Driven two-mode Jaynes–Cummings model: lowest level of a sector

A doublet (σz = ±1, σ₊ = σ₋† = |↑⟩⟨↓|) couples to untruncated oscillators a and b. In units of a's quantum,
H = a†a + 1.5b†b + 0.5σz + 0.2(abσ₊ + a†b†σ₋) + 1.5(σ₊ + σ₋).
Enclose the lowest energy E among the states that H connects to |0,0,↓⟩ (no quanta in a, none in b).

Bounds are rounded outwards (lower ones down, upper ones up). Gaps, misses and percentage errors come from the printed numbers.

abσ₊ annihilates |0,0,↓⟩, and σ₊ and a†b†σ₋ alternately generate |0,0,↓⟩, |0,0,↑⟩, |1,1,↓⟩, |1,1,↑⟩, |2,2,↓⟩, …. In this chain d(n) = ⟨n|H|n⟩ and β(n) = ⟨n−1|H|n⟩², counting sites from 0.
|j,j,↓⟩: d(2j) = j + 1.5j − 0.5 = 2.5j − 0.5, β(2j) = 0.04j².
|j,j,↑⟩: d(2j+1) = j + 1.5j + 0.5 = 2.5j + 0.5, β(2j+1) = 2.25.
Thus d = −0.5, 0.5, 2, 3, 4.5, 5.5, 7, 8, … and β = 0, 2.25, 0.04, 2.25, 0.16, 2.25, 0.36, 2.25, ….

For any weight q > 0, a link can lower the energy by at most qψ(n)² + (β/q)ψ(n−1)², by a completed square. So H ≥ diag R, with R(n) = d(n) − q(n) − β(n+1)/q(n+1) and q(0) = 0. The weights q(2j) = 2j and q(2j+1) = 2 give
R(2j) = 2.5j − 0.5 − 2j − 1.125 = 0.5j − 1.625,
R(2j+1) = 2.5j + 0.5 − 2 − 0.02(j+1) = 2.48j − 1.52.
So R = −1.625, −1.52, −1.125, 0.96, −0.625, … and E ≥ R(0) = −1.625.

Now keep sites 0 to 3 exact. For the tail, q(2j) = 2j and q(2j+1) = 4 give
R(2j) = 2.5j − 0.5 − 2j − 0.5625 = 0.5j − 1.0625,
R(2j+1) = 2.5j + 0.5 − 4 − 0.02(j+1) = 2.48j − 3.52.
Beyond site 3, R(n) ≥ R(4) = −0.0625 ≥ x = −1.587, so there the pivots of H − x, eliminated inwards by p(n) = d(n) − x − β(n+1)/p(n+1), are at least q(n). From q(4) = 4, rounding down:
p(3): 4.587 − 0.16/4 → 4.547
p(2): 3.587 − 2.25/4.547 → 3.092
p(1): 2.087 − 0.04/3.092 → 2.074
p(0): 1.087 − 2.25/2.074 → 0.002
All are positive, so E ≥ −1.587. The state ψ = (50, −36, 2, −1) has Σψ² = 3801 and Σdψ² = −1250 + 648 + 8 + 3 = −591, and the links subtract 2(1800√2.25 + 72√0.04 + 2√2.25) ≥ 5434.8, so ⟨H⟩ ≤ (−591 − 5434.8)/3801 ≤ −1.585.

The coupling lowers the level by S = d(0) − E ≈ 1.09. Each row is a separate certificate, whose pivots keep more digits than the worked ones.
last site kept | lower (pivots) | upper (chain cut there) | gap/S | time
1 | −1.5881 | −1.5811 | 0.0064 | 2 ms
2 | −1.58568 | −1.58496 | 6.6e-4 | 2 ms
3 | −1.5855757 | −1.5855694 | 5.8e-6 | 3 ms
4 | −1.58557391 | −1.58557349 | 3.9e-7 | 3 ms
5 | −1.5855737203 | −1.5855737181 | 2.0e-9 | 2 ms

The bound −1.625 misses by 3.6% of S, of which 94.2% is ⟨R⟩ − R(0) and 5.8% the dropped squares. Uncertified, ⟨a†a⟩ ≈ 0.00159, ⟨b†b⟩ ≈ 0.00159 and ⟨σz⟩ ≈ −0.313.

Second-order perturbation theory about site 0 gives −0.5 − 2.25/1 ≈ −2.750, which is too low by 107% of S. Fourth order adds (2.25/1²)(2.25/1 − 0.04/2.5) ≈ 5.027, and the sum, 2.277, is too high by 354% of S.

With the couplings scaled by λ, new round weights, and the miss and S taken from each row's upper bound:
λ | bound from the least R | E | its miss/S
0.25 | −0.6875 | [−0.6251, −0.6250] | 50%
0.5 | −0.9500 | [−0.9022, −0.9021] | 12%
1.5 | −2.525 | [−2.316, −2.315] | 12%
2 | −3.500 | [−3.061, −3.060] | 17%
3 | −4.6440 | [−4.5699, −4.5698] | 1.8%